Heat-bath dynamics of the paths of a 3-state Markov chain

A doubly infinite sequence of the letters a, b, c is a stationary Markov chain, whose transition matrix is [[3,2,1], [2,0,4], [0,4,2]]/6. At rate 1 each site is redrawn given all the others. Bound the generator's gap Δ in equilibrium.

All bounds are rounded outwards (lower ones down, upper ones up). The percentage width comes from the printed bounds, as does the percentage after “at least”, which is rounded down.

Minus the generator is H = Σhᵢ, with projectors hᵢ = 1 − (conditional average over site i). In each context, with a dot for that site, the odds of a:b:c are
9:4:0 in a·a
3:0:2 in a·b
3:8:2 in a·c
1:0:4 in b·b b·c
0:4:1 in c·c
Elsewhere its value is forced.
The moves connect all fillings of 4 or more sites, so only constants are invariant.

Path coupling gives Δ ≥ κ if a one-site difference between two copies always heals faster, by κ, than it spreads. The same update rule extends to forbidden configurations, so the copies may pass through those. The difference heals at rate 1, and spreads at the total variation by which it shifts a neighbour's law. When the site beyond is a, b, c, that is:
difference | left | right | worst total
a/b | 2/5, 4/5, 1 | 4/13, 2/5, 42/65 | 107/65
a/c | 6/13, 4/5, 1/5 | 9/13, 3/5, 3/13 | 97/65
b/c | 8/13, 0, 4/5 | 1, 1/5, 4/5 | 9/5
So κ = 1 − 9/5 = −4/5, which fails.

H² is H plus anticommutators, and only nearby ones can be negative. They obey {hᵢ,hⱼ} ≥ −c(hᵢ + hⱼ), with c the largest canonical correlation below 1 between the two sites, given the rest. The leading cases, one for each nonzero value:
context | joint weights | c²
a··a | [[27,12,0], [12,0,0], [0,8,0]] | 314/845
a··b | [[9,0,6], [4,0,16], [0,0,4]] | 14/65
a··c | [[9,24,6], [4,0,16], [0,16,4]] | 274625x² − 128830x + 6912 = 0, x = 0.407
b··a | [[9,4,0], [0,0,0], [0,16,0]] | 144²/(13·16·9·20) = 36/65
b··b | [[3,0,2], [0,0,0], [0,0,8]] | 24²/(5·8·3·10) = 12/25
b··c | [[3,8,2], [0,0,0], [0,32,8]] | 12/65
c··b | [[0,0,0], [1,0,4], [0,0,1]] | 1²/(5·1·1·5) = 1/25
c··c | [[0,0,0], [1,0,4], [0,4,1]] | 17/25
So c ≤ 0.825: H² ≥ (1 − 2c)H has coefficient −13/20 and fails.

The transfer matrix on a, b, c is [[3,2,1], [2,0,4], [0,4,2]]/6. From (x − 1)(18x² + 3x − 4) = 0 its top eigenvalue is 1, with left vector (4, 6, 7) and right (1, 1, 1). So P(aa) = 2/17, P(ab) = 4/51, P(ac) = 2/51, P(ba) = 2/17, P(bc) = 4/17, P(cb) = 14/51, P(cc) = 7/51.

Upper bounds. A test function Σₓe^(ikx)uₓ gives Δ ≤ f/S, its Dirichlet form over its variance, per site. Below, [w] is 1 where the string w occurs and 0 elsewhere. For u = [b] at k = π, f sums probability × rate × |change|² over one direction of each move that contributes: a(b→a)a 4/153 × 9/13 × 1; a(b→a)c 8/153 × 3/13 × 1; a(c→b)c 2/153 × 8/13 × 1; c(c→b)c 7/153 × 4/5 × 1. S is the Fourier sum of the covariances at all distances, and both come from unrounded values. The best few distinct bounds from each length of string, with k the best multiple of π/2 or π/3 for each u:
u | mean | covariance at distance 0, 1, … | k | S | f | Δ ≤
[b] | 6/17 | 66/289, −36/289, 62/867 | π | 150/187 | 248/3315 | 0.0933
[c] | 7/17 | 70/289, −28/867, 154/2601 | π | 98/187 | 122/1105 | 0.211
[a] − [b] | −2/17 | 166/289, −80/867, 124/867 | π | 22/17 | 766/3315 | 0.179
[b] − [c] | −1/17 | 220/289, −326/867, 67/289 | π | 28/11 | 14/51 | 11/102
[bc] | 4/17 | 52/289, −16/289, 128/2601 | π | 92/187 | 344/3315 | 0.211
[cb] | 14/51 | 518/2601, −196/2601, 364/7803 | π | 938/1683 | 64/765 | 0.151
[bcb] | 8/51 | 344/2601, −64/2601, 352/7803 | π | 72/187 | 704/5967 | 0.307
[cbc] | 28/153 | 0.150, −784/23409, 0.0478 | π | 0.368 | 944/6885 | 0.373
Optimizing u on 2, 3, 4, 5, 6 sites (4, 9, 20, 45, 101 parameters, 0.1 s) gives Δ ≤ 0.0758, 0.0564, 0.0546, 0.0543, 0.0542 at k = π.

Lower bounds. Let εₘ be the least nonzero level of m consecutive terms with the worst fixed boundary. Terms more than 1 apart commute, so their products are ≥ 0, and ‖h‖ ≤ 1. Squaring the block and adding its translates, as Knabe did, then gives Δ ≥ (mεₘ − 1)/(m − 1), which no length below makes positive. A semidefinite program also finds a γ for which H² − γH splits into positive m-term pieces and positive distant products, so Δ ≥ γ.
m | largest matrix | εₘ ≥ | that boundary | unknowns in the program | γ | seconds
2 | 7 | 0.1753 | c…c | 8 | fails (≈ −0.63) | 0.03
3 | 16 | 0.0654 | b…a | 62 | fails (≈ −0.049) | 0.04
4 | 36 | 0.0257 | c…a | 366 | 0.0295 | 0.2
5 | 81 | 0.0308 | c…a | 1983 | 0.0515 | 2
6 | 182 | 0.0381 | c…a | – | not run | 0.06
7 | 409 | 0.0400 | c…a | – | not run | 0.3

So 0.0515 ≤ Δ ≤ 0.0542, a width of 5.0% of the upper bound. The level ε₇ ≤ 0.0401, with 4, 10, 13, 21, 26, 20, 6% of its energy on successive terms, lies at least 22% below Δ: the ends put it inside the bulk gap.